Quantum Max Cut on a bipartite graph with 9 vertices and 20 edges

On 9 qubits, hᵢⱼ = (1 − SWAPᵢⱼ)/2 projects on a singlet. Bound the top eigenvalue λ of Σ hᵢⱼ over the 20 edges 1–2, 1–4, 1–6, 1–8, 2–3, 2–5, 2–7, 2–9, 3–4, 3–6, 3–8, 4–5, 4–7, 4–9, 5–6, 5–8, 6–7, 6–9, 7–8, 8–9.

Bounds are rounded outwards (lower ones down, upper ones up). Percentages come from the printed bounds, and the share of λ that the cut achieves is rounded down.

Any state's score bounds λ from below. A maximum cut, {1,3,5,7,9} | {2,4,6,8}, takes every edge, and scores 20/2 as a product state. Singlets on the matching 2–9, 3–8, 4–7, 5–6 leave 1/4 on the other edges, and score 4 + 16/4 = 8.

From above, a star of d edges has Σh ≤ (d+1)/2, so the positive parts of 2⟨h⟩ − 1 form a fractional matching. Its dual, yᵢ + yⱼ ≥ 1 with y = 1 on {2,4,6,8} (0 elsewhere), gives λ ≤ (20 + 4)/2 = 12.

Squares of Hermitian operators are nonnegative, and expand by h² = h and {hᵢⱼ, hᵢₖ} = (hᵢⱼ + hᵢₖ − hⱼₖ)/2. Images are under the 2880 symmetries generated by (7 9), (6 8), (5 7), (4 6), (3 5), (2 4) and (1 3).
  (3 − (h₁₂ + h₂₃ + h₂₅ + h₂₇ + h₂₉))² = 9 − 3(h₁₂ + h₂₃ + h₂₅ + h₂₇ + h₂₉) − 0.5(h₁₃ + h₁₅ + h₁₇ + h₁₉ + h₃₅ + h₃₇ + h₃₉ + h₅₇ + h₅₉ + h₇₉), weight 1, 4 images
The weighted sum is ≥ 0, with constant 4×9 = 36. Dropping non-edges, each coefficient of −h should reach 3:
  20 edges like 1–2: 3
So λ ≤ 36/3 = 12.

An eigenstate of total spin 1/2 attains this, so λ = 12 exactly. At level k of a hierarchy, a semidefinite program finds the best sum of squares of degree-k polynomials in Paulis or swaps:
  Pauli level 1 (3 moments): λ ≤ 20.0001, 67% off
  swap level 1 (9 moments): λ ≤ 12.00001, <0.001% off

Total spin 9/2 scores 0. For each lower total spin S, the top eigenvalue, and its bound from swap level 1 with ⟨hS²⟩ = S(S+1)⟨h⟩ imposed:
  S = 7/2, irrep [8,1], dimension 9 − 1 = 8: 4.5; bound 4.501
  S = 5/2, irrep [7,2], dimension 36 − 9 = 27: 8; bound 8.001
  S = 3/2, irrep [6,3], dimension 84 − 36 = 48: 10.5; bound 10.501
  S = 1/2, irrep [5,4], dimension 126 − 84 = 42: 12; bound 12.001
Only S = 1/2 has a bound reaching λ.

By the printed squares alone, the cut achieves 10/12 ≥ 83.3% of λ.